Casimir bounds for Mn₁₆ as a polyhedron of 20 triangles and 4 quadrilaterals

Sites 1, 2, 4, 5, 10, 11, 14, 16 are Mn³⁺ (s = 2); sites 3, 6, 7, 8, 9, 12, 13, 15 are Mn⁴⁺ (s = 3/2). H = Σ J Sᵢ·Sⱼ over 38 bonds (model values, cm⁻¹):
J = 20 on 1–3, 1–6, 2–3, 2–6, 2–8, 2–13, 3–4, 3–5, 4–6, 5–6, 5–7, 5–12, 7–11, 8–14, 9–10, 9–11, 9–14, 9–16, 10–15, 11–12, 11–15, 13–14, 14–15, 15–16
J = −10 on 3–12, 3–13, 6–7, 6–8, 7–8, 7–9, 8–9, 12–13, 12–15, 13–15
J = −8 on 1–2, 4–5, 10–11, 14–16
Bound E₀, the lowest of its 2.6×10¹⁰ energies, by splitting H into solvable pieces.

Bounds are rounded outwards (lower ones down, upper ones up). Gaps, the slack and its shares come from the printed numbers.

If H is a sum of pieces, E₀ is at least the sum of their lowest eigenvalues. S(A) sums the spins on the sites A, so S(A)² = Σ s(s+1) + 2Σ Sᵢ·Sⱼ. Two such spins of sizes a and b, coupled to c (written a ⊗ b → c), have S(A)·S(B) = [c(c+1) − a(a+1) − b(b+1)]/2. Images are under the 8 symmetries generated by (1 4)(2 5)(7 8)(10 16)(11 14)(12 13), (3 6)(7 12)(8 13)(9 15) and (1 16)(2 14)(3 9)(4 10)(5 11)(6 15)(7 12)(8 13).

Minimizing each bond, E₀ ≥ −4×8×2×2 − 24×20×(3/2)×(2 + 1) − 10×10×(3/2)×(3/2) = −2513. That would need S₃·S(1,2,4,5) = −4×4.5 = −18, below its minimum −13.5.

A star is a site with some of its neighbours. A linear program shares the couplings among stars:
  20 S₃·S(1,2,4,5) ≥ −20×(3/2)×(8 + 1) = −270; likewise S₆·S(1,2,4,5), S₉·S(10,11,14,16) and S₁₅·S(10,11,14,16)
  20 S₇·S(5,11) ≥ −20×(3/2)×(4 + 1) = −150; likewise S₈·S(2,14), S₁₂·S(5,11) and S₁₃·S(2,14)
  −8 S₁·S₂ ≥ −8×2×2 = −32; likewise S₄·S₅, S₁₀·S₁₁ and S₁₄·S₁₆
  −10 S₃·S₁₂ ≥ −10×(3/2)×(3/2) = −22.5; likewise S₃·S₁₃, S₆·S₇, S₆·S₈, S₇·S₉, S₈·S₉, S₁₂·S₁₅ and S₁₃·S₁₅
  −10 S₇·S₈ ≥ −10×(3/2)×(3/2) = −22.5; likewise S₁₂·S₁₃
So E₀ ≥ −4×270 − 4×150 − 4×32 − 8×22.5 − 2×22.5 = −2033. Triangles such as S(1,2,3)² gain nothing. Bicliques such as S(3,6)·S(1,2,4,5) gain nothing.

Any state's mean energy bounds E₀ from above. A collinear state with 3, 6, 7, 8, 9, 12, 13, 15 down satisfies every bond and gives −24×60 − 4×32 − 10×22.5 = −1793. In a coupled state Sᵢ acts as gᵢS(A) (projection theorem), with g = 1 at first. Joining A to B adds the energy K times the product S(A)·S(B), where K = Σ J gᵢgⱼ over the bonds between them:
  Align S(1,2,4,5) to 8: g = 1/4, inner bonds −2×8×4 = −64.
  Align S(3,6) to 3: g = 1/2.
  Align S(7,8,12,13) to 6: g = 1/4, inner bonds −2×10×2.25 = −45.
  Align S(9,15) to 3: g = 1/2.
  Align S(10,11,14,16) to 8: g = 1/4, inner bonds −2×8×4 = −64.
  S(9,15) with S(10,11,14,16), 3 ⊗ 8 → 5: product (30 − 12 − 72)/2 = −27, K = 8×20×(1/4)×(1/2) = 20, energy −540; g scales by (12 − 27)/30 = −1/2 and 3/2.
  S(1,2,4,5) with S(3,6), 8 ⊗ 3 → 5: product (30 − 72 − 12)/2 = −27, K = 8×20×(1/4)×(1/2) = 20, energy −540; g scales by (72 − 27)/30 = 3/2 and −1/2.
  S(1…6) with S(9,10,11,14,15,16), 5 ⊗ 5 → 10: product (110 − 30 − 30)/2 = 25, K = 0, energy 0; g scales by 1/2 and 1/2.
  S(1…6,9,10,11,14,15,16) with S(7,8,12,13), 10 ⊗ 6 → 4: product (20 − 110 − 42)/2 = −66, K = 8×20×(3/16)×(1/4) − 8×10×(−1/8)×(1/4) = 10, energy −660.
So E₀ ≤ −2×64 − 45 − 2×540 − 660 = −1913, with S = 4.

method | certified E₀ | relative gap to −1952.7
38 bonds | ≥ −2513.0 | 29%
+ 452 stars | ≥ −2033.0 | 4.1%
+ 20 triangles | ≥ −2033.0 | 4.1%
+ 42 bicliques | ≥ −2033.0 | 4.1%
+ mixtures of S(A)², S(B)², S(A)·S(B) on pairs, ≤ 6 connected sites, stars or bicliques (0.5 s) | ≥ −2033.0 | 4.1%
SDP, ⟨O†O⟩ ≥ 0 for O linear in the spins (26 moments, <0.1 s) | ≥ −2843.9 | 46%
SDP, O quadratic (1084 moments, 2 s) | ≥ −1955.0 | 0.12%
collinear | ≤ −1793.0 | 8.2%
coupled | ≤ −1913.0 | 2.0%
matrix-product state (80 multiplets kept, S = 4, 3 s) | ≤ −1952.7 | 0

Uncertified ⟨Sᵢ·Sⱼ⟩, averaged over images, in the matrix-product state (coupled state in brackets): 3.92 (4.00) on 1–2, −3.41 (−3.38) on 1–3, −3.25 (−3.38) on 2–3, −3.43 (−3.09) on 2–8, 2.13 (2.06) on 3–12, 2.12 (2.25) on 7–8. The last split's slack, −1952.7 + 2033 = 80.3, divides among its pieces by how far their means in that state (from unrounded correlations) exceed their minima:
piece | mean | minimum | share with images
20 S₇·S(5,11) | −137.3 | −150 | 63%
20 S₃·S(1,2,4,5) | −266.3 | −270 | 18%
−10 S₃·S₁₂ | −21.27 | −22.5 | 12%
−10 S₇·S₈ | −21.2 | −22.5 | 3%
−8 S₁·S₂ | −31.37 | −32 | 3%
Rounding makes the shares total 99%.